Energy bounds for the spin-½ XX–Ising chain with bonds from the substitution A → AB, B → BABB

An infinite chain has spins Sₙ of length ½ (ħ = 1). A bond of type A adds 0.5 (SˣₙSˣₙ₊₁ + SʸₙSʸₙ₊₁) to H, and one of type B adds SᶻₙSᶻₙ₊₁. The letters are those of the infinite word that A → AB, B → BABB generates. Bound the ground-state energy per site, e.

Bounds are rounded outwards (lower ones down, upper ones up). Gaps come from the printed bounds.

The word begins ABBABBBABBABBABBBABBBABB. The letter counts transform by [[1, 1], [1, 3]], with leading eigenvalue 2 + √2, so A and B have frequencies (2 − √2)/2 and √2/2. Counting longer words in the substituted ones gives theirs likewise. Share each term equally among the windows of three spins that hold it. H is the sum of the windows' operators, so e is at least the mean of their lowest levels.

bonds | frequency | operator | lowest level
AB | (2 − √2)/2 | 0.25 (Sˣ₁Sˣ₂ + Sʸ₁Sʸ₂) + 0.5 Sᶻ₂Sᶻ₃ | −√2/8 ≈ −0.1768
BA | (2 − √2)/2 | 0.5 Sᶻ₁Sᶻ₂ + 0.25 (Sˣ₂Sˣ₃ + Sʸ₂Sʸ₃) | −√2/8 ≈ −0.1768
BB | −1 + √2 | 0.5 Sᶻ₁Sᶻ₂ + 0.5 Sᶻ₂Sᶻ₃ | −0.25

So e ≥ −0.2072.

On four spins equal shares give −0.2028. Shares may depend on the word, if they still add up along the chain. These optimized and rounded ones do better:

bonds | frequency | operator | lowest level
ABB | (2 − √2)/2 | 0.15 (Sˣ₁Sˣ₂ + Sʸ₁Sʸ₂) + 0.65 Sᶻ₂Sᶻ₃ | −√205/80 ≈ −0.1790
BAB | (2 − √2)/2 | 0.35 Sᶻ₁Sᶻ₂ + 0.2 (Sˣ₂Sˣ₃ + Sʸ₂Sʸ₃) + 0.35 Sᶻ₃Sᶻ₄ | −√65/40 ≈ −0.2016
BBA | (2 − √2)/2 | 0.65 Sᶻ₂Sᶻ₃ + 0.15 (Sˣ₃Sˣ₄ + Sʸ₃Sʸ₄) | −√205/80 ≈ −0.1790
BBB | (−4 + 3√2)/2 | Sᶻ₂Sᶻ₃ | −0.25

So e ≥ −0.1943.

On five spins equal shares give −0.2006. These optimized and rounded ones do better:

bonds | frequency | operator | lowest level
ABBA | 3 − 2√2 | 0.15 (Sˣ₁Sˣ₂ + Sʸ₁Sʸ₂) + 0.6 Sᶻ₂Sᶻ₃ + 0.6 Sᶻ₃Sᶻ₄ + 0.15 (Sˣ₄Sˣ₅ + Sʸ₄Sʸ₅) | −3√5/20 ≈ −0.33541
ABBB | (−4 + 3√2)/2 | 0.15 (Sˣ₁Sˣ₂ + Sʸ₁Sʸ₂) + 0.6 Sᶻ₂Sᶻ₃ + 0.5 Sᶻ₃Sᶻ₄ | −(5 + 3√5)/40 ≈ −0.29271
BABB | (2 − √2)/2 | 0.2 Sᶻ₁Sᶻ₂ + 0.1 (Sˣ₂Sˣ₃ + Sʸ₂Sʸ₃) + 0.2 Sᶻ₃Sᶻ₄ | −√5/20 ≈ −0.11180
BBAB | (2 − √2)/2 | 0.2 Sᶻ₂Sᶻ₃ + 0.1 (Sˣ₃Sˣ₄ + Sʸ₃Sʸ₄) + 0.2 Sᶻ₄Sᶻ₅ | −√5/20 ≈ −0.11180
BBBA | (−4 + 3√2)/2 | 0.5 Sᶻ₂Sᶻ₃ + 0.6 Sᶻ₃Sᶻ₄ + 0.15 (Sˣ₄Sˣ₅ + Sʸ₄Sʸ₅) | −(5 + 3√5)/40 ≈ −0.29271

So e ≥ −0.19407.

From above, cut the chain into blocks in symmetrized ground states, so that cut bonds average to zero. For example, open blocks have ground energies −0.250 for A, −0.250 for B, −0.604 for ABB, −0.559 for BAB and −0.750 for BBB. Optimized cuts give e ≤ −0.12499 for blocks of up to 2 spins, −0.176 for 4, −0.181 for 6, −0.1854 for 8, −0.1879 for 10, −0.1882 for 12 and −0.1897 for 14. With up to six, the main blocks are BBABB (51% of the spins) and BBB (48%). After 5 substitutions A and B become blocks of 232 and 560 spins that tile the chain with the frequencies of A and B. On them, matrix-product states of bond dimension 16 have energies of at most −44.8076 and −108.4287, so the mean energy over the mean length gives e ≤ −0.19355.

In the optimized lower bounds below, each window may pass to the next any operator on their common spins, which can beat the shares printed above. A gap is the distance to −0.19355, as a fraction of |e| ≈ 0.19355.

spins | words | equal shares | gap | optimized | gap | time
3 | 3 | −0.2072 | 7.1% | −0.2072 | 7.1% | 0.1 s
4 | 4 | −0.2028 | 4.8% | −0.19407 | 0.27% | 0.2 s
5 | 5 | −0.2006 | 3.6% | −0.19407 | 0.27% | 0.4 s
6 | 6 | −0.1993 | 3.0% | −0.19407 | 0.27% | 0.7 s
7 | 7 | −0.1985 | 2.6% | −0.19407 | 0.27% | 5 s

Hence −0.19407 ≤ e ≤ −0.19355.